The double occupancy of C3 in 3-borylphenol from density matrices under an energy cap

3-Borylphenol, C₆H₇BO, is the planar ring C(OH)–CH–C(BH₂)–CH–CH–CH, numbered 1 to 6 in that order, with O7 on C1 and B8 on C3. The ring atoms lie on a circle in the yz plane, with z pointing from its centre to C1 and numbers increasing from +z towards +y, and outside bonds are radial (120° angles within substituents, O–H turned towards the next ring atom). It has C1–C2 = 1.41, C2–C3 = 1.41, C3–C4 = 1.41, C4–C5 = 1.40, C5–C6 = 1.40, C6–C1 = 1.40, C1–O7 = 1.35, C3–B8 = 1.54, O–H = 0.97, C–H = 1.09 and B–H = 1.19 Å. Ĥ is the Coulomb Hamiltonian of 8 π electrons (48 more are frozen) in 8 orbitals: π₁² π₂² π₃² π₄² of Hartree–Fock (RHF) in cc-pVDZ, and the 4 virtual π combinations closest to the STO-3G space. Its rounded integrals define a finite-basis problem, not the continuum one. Energies are in mEh, with totals counted from E(RHF) = −330.839 Eh. The Fock levels are π₁ −591 (64% on O7), π₂ −481 (20% on C4), π₃ −347, π₄ −313 (29% on C4), π₅ 150 (49% on B8), π₆ 240 (27% on C5), π₇ 312 (38% on B8) and π₈ 476 (23% on C3). Percentages are uncertified weights of orbitals on atoms and, below, of vectors in excitations i → a of the RHF determinant (only the largest are listed).

ψ is the lowest of 1764 ¹A′ states (in Cs), and A is the double occupancy of C3, n↑n↓ in its atomic π orbital. Operators are projected on these states. Atomic orbitals are the valence STO-3G functions, projected on the active orbitals and Löwdin-orthogonalized. Enclose ⟨A⟩ in ψ by semidefinite programs over the 1108 elements of the one- and two-electron density matrices, given the electron number N, the spin S and an upper bound U on the energy. Bounds are rounded outwards. Widths are taken from the printed bounds; other table entries, intermediate steps and diagnostics use unrounded values.

On the ¹A′ states, verified factorizations give A₋ = 0 ≤ A ≤ A₊ = 1. Every state has ⟨O†O⟩ ≥ 0 for O ~ aa (D), a†a† (Q) and a†a (G), and ⟨O†O + OO†⟩ ≥ 0 for aaa (T1). For O ~ a†a that keep its spin and spatial symmetry, the eigenstate ψ also obeys 28 Brillouin equations ⟨[Ĥ, O]⟩ = 0 (B) and, being the lowest, stability, ⟨[O†, [Ĥ, O]]⟩ ≥ 0 (St). So ⟨A⟩ lies between the extremes of A over all density matrices that pass these tests and have ⟨Ĥ⟩ ≤ U; no gap is needed. With U = −65.64, from full CI, verified dual solutions give these intervals, whose widths are in units of 0.0573, the distance from RHF's 0.2370 to the uncertified true 0.1797:
conditions | largest block | seconds | energy ≥ | ⟨A⟩ | width
D and occupations ≤ 2 | 36 | 2.6 | −2184 | [A₋, 2.51] | 44
DQ | 36 | 4.4 | −411 | [A₋, 0.72] | 13
DQG | 64 | 11 | −77 | [0.08, 0.29] | 3.7
DQG + B | 64 | 11 | −77 | [0.12, 0.23] | 1.9
DQG + T1 | 168 | 40 | −68.4 | [0.129, 0.229] | 1.7
DQG + T1 + B | 168 | 42 | −68.4 | [0.150, 0.205] | 0.96

B removes 48% of the DQG width. It cannot raise the energy bound, since the relaxed set is closed under orbital rotations. T1 takes the distance from that bound to U from 11.36 to 2.76, for which a square-root law predicts a width of 0.21×√(2.76/11.36) ≈ 0.10; it is 0.1. Keeping occupations between 0 and 2, DQG + B gives [0.07, 0.26] without D, [0.10, 0.25] without Q and [A₋, 0.71] without G.

On states of this N and S, with the squares O†O sorted by O's spin, the DQG certificates read, with rounded multipliers, A − 0.08 ⪰ 0.00329(U − Ĥ) + squares, whose mean in ψ includes 33% from singlet D, 32% from singlet G and 19% from triplet G; and 0.29 − A ⪰ 0.00542(U − Ĥ) + squares, whose mean in ψ includes 35% from triplet G, 33% from singlet G and 13% from singlet Q. DQG's extreme one-electron density matrices (uncertified) differ most in:
element | at the minimum | in ψ | at the maximum
π₃–π₇ | −0.064 | 0.001 | 0.075
π₃–π₅ | 0.065 | 0.003 | −0.072
π₃–π₈ | 0.055 | 0.001 | −0.061
π₂–π₇ | 0.053 | 0.001 | −0.056
The minimum has |⟨[Ĥ, O]⟩| = 90 for the rotation of π₃ into π₈, and a violated doublet T1 condition, led by a(π₃) a(π₃) a(π₅). The maximum has |⟨[Ĥ, O]⟩| = 100 for the rotation of π₃ into π₈, and a violated doublet T1 condition, led by a(π₄) a(π₄) a(π₆).

Looser caps give these intervals, beside the extremes over genuine states under the same cap:
cap U | all ¹A′ states (uncertified) | DQG | DQG + B | DQG + B + St
none | – | [A₋, A₊] | [A₋, A₊] | [A₋, 0.68]
0 (RHF) | [0.01, 0.48] | [0.00, 0.50] | [0.04, 0.35] | [0.04, 0.32]
−61.8 (CISD) | [0.12, 0.24] | [0.07, 0.31] | [0.11, 0.25] | [0.11, 0.25]
−65.64 (full CI) | [0.1783, 0.1811] | [0.08, 0.29] | [0.12, 0.23] | [0.12, 0.23]

Under the RHF cap, DQG + B gives a narrower interval than perfect knowledge of which density matrices belong to states would. With no cap, B and St leave 68% of DQG's interval, and B alone 100%. The RHF value, 0.23701, is first excluded by DQG + B, and DQG + T1 + B proves that correlation in this space lowers ⟨A⟩ by 0.032 to 0.088.